Grand potential of free fermions on the square lattice with two types of bond at T = 1

The infinite square lattice has sites A and B in each cell (r₁,r₂). With a bare letter meaning cell 0, the bonds of type 1 are the translates of A–B, A–B(−1,0) and A–B(0,−1); those of type 2 are the translates of A–B(−1,−1). Spinless fermions hop with the one-particle matrix h, whose elements are −3 on type 1 and −1 on type 2, with site energies 2 measured from the chemical potential. With Boltzmann's constant 1, bound W = 1 − T ln 2 − Ω, where Ω is the grand potential per site.

Bounds are rounded outwards (lower ones down, upper ones up), and the gaps between them come from the printed numbers.

Over h's eigenvalues ε, Ω = ⟨ε⟩/2 − T⟨ln 2cosh(ε/2T)⟩. So W is the mean of g(x) = ln cosh((1/2)√x) over the spectrum of x = h². As a sum of T ln(1 + x/ν²) over Matsubara frequencies ν, g has derivatives of alternating sign. The largest absolute row sum of h is 12, so x ≤ 144.

Summing the squares in a row of hᵏ gives the diagonal of h²ᵏ.
h²: 3×3² + 2² + 1² = 32; h⁴: 32² + 7×12² + 2×9² + 4² + 2×3² = 2228; h⁶: 3×195² + 176² + 121² + 4×72² + 2×63² + 2×54² + 4×45² + 2×27² + 2×21² + 2×18² + 9² + 3² = 205376; h⁸: 2228² + 3×1368² + 4×1248² + 2×1008² + 904² + 2×528² + 2×504² + 4×360² + 6×216² + 4×198² + 2×168² + 2×81² + 5×72² + 24² + 2×9² = 21774596.

For k = 0, 1, …, the moments mₖ = ⟨xᵏ⟩ begin 1, 32, 2228, 205376, 21774596, 2492356352, 298739746256, 36906580620032. The means of (144 − x)xᵏ begin 112, 2380, 115456, 7799548, 643185472, 60159568432.

A Gauss, Radau or Lobatto rule replaces the spectrum by a few weighted nodes with the same moments up to order K, fixing none, one or both ends of x's range as nodes. The others are the roots of a polynomial that is orthogonal under the weight which vanishes at those ends. The rule integrates a Hermite interpolant of g, whose remainder has one sign, so rules with a node at 0 give lower bounds and the others upper bounds.
K = 1: Lobatto gives (7/9) g(0) + (2/9) g(144), so W ≥ 1.179.
   Gauss gives g(32), so W ≤ 2.139.
K = 2: Radau gives (301/557) g(0) + (256/557) g(557/8), so W ≥ 1.599.
   Radau gives (448/491) g(85/4) + (43/491) g(144) ≈ 1.480 + 0.465, so W ≤ 1.945.
K = 3: Lobatto gives 0.4371 g(0) + 0.5138 g(48.51) + 0.04914 g(144) ≈ 0 + 1.4336 + 0.2608, so W ≥ 1.694.
   Gauss, from the roots of 301x² − 33520x + 402012, gives 0.7819 g(13.67) + 0.2181 g(97.69) ≈ 0.923 + 0.927, so W ≤ 1.850.
K = 4: Radau, from the roots of 11167x² − 1661176x + 43989573, gives 0.3572 g(0) + 0.5195 g(34.47) + 0.1233 g(114.3) ≈ 0 + 1.166 + 0.574, so W ≥ 1.740.
   Radau, from the roots of 16821x² − 1386028x + 12113047, gives 0.6843 g(9.938) + 0.28325 g(72.461) + 0.03246 g(144) ≈ 0.6329 + 1.0093 + 0.1723, so W ≤ 1.815.

Gaps are relative to the last row's midpoint, W ≈ 1.77, and some odd K are skipped.
K | W ≥ | W ≤ | gap/W
5 | 1.755 | 1.794 | 2.2%
6 | 1.764 | 1.785 | 1.2%
7 | 1.768 | 1.779 | 0.62%
8 | 1.7708 | 1.7762 | 0.31%
10 | 1.7723 | 1.7739 | 0.090%
12 | 1.77280 | 1.77327 | 0.027%
14 | 1.77296 | 1.77311 | 0.0085%
16 | 1.773009 | 1.773055 | 0.0026%
18 | 1.773024 | 1.773039 | 0.00085%
20 | 1.7730290 | 1.7730337 | 0.00027%
These rules and 20 exact moments took 0.2 s. The high-temperature series begins with about 4.000 − 11.60 + 71.31 − 573.8 ≈ −510.1, with growing terms. At K = 8, knowing only x ≤ 288 gives W ≤ 1.7778, and having no ceiling W ≤ 1.7788, which multiply the gap by 1.3 and 1.5.

Now reverse the hopping's sign on the A–B(−1,0) bonds.
h²: 3×3² + 2² + 1² = 32; h⁴: 32² + 3×12² + 2×9² + 4×6² + 4² + 2×3² = 1796; h⁶: 176² + 3×159² + 2×54² + 2×45² + 4×36² + 2×27² + 2×18² + 2×15² + 13² + 5×9² + 3² = 125024.
The moments become 1, 32, 1796, 125024, 9730436, 806631872, …, first differing at m₂. With the same K for both models, it takes K = 4 to prove that this lowers Ω, by W ≥ 1.853 against the old bound, W ≤ 1.815.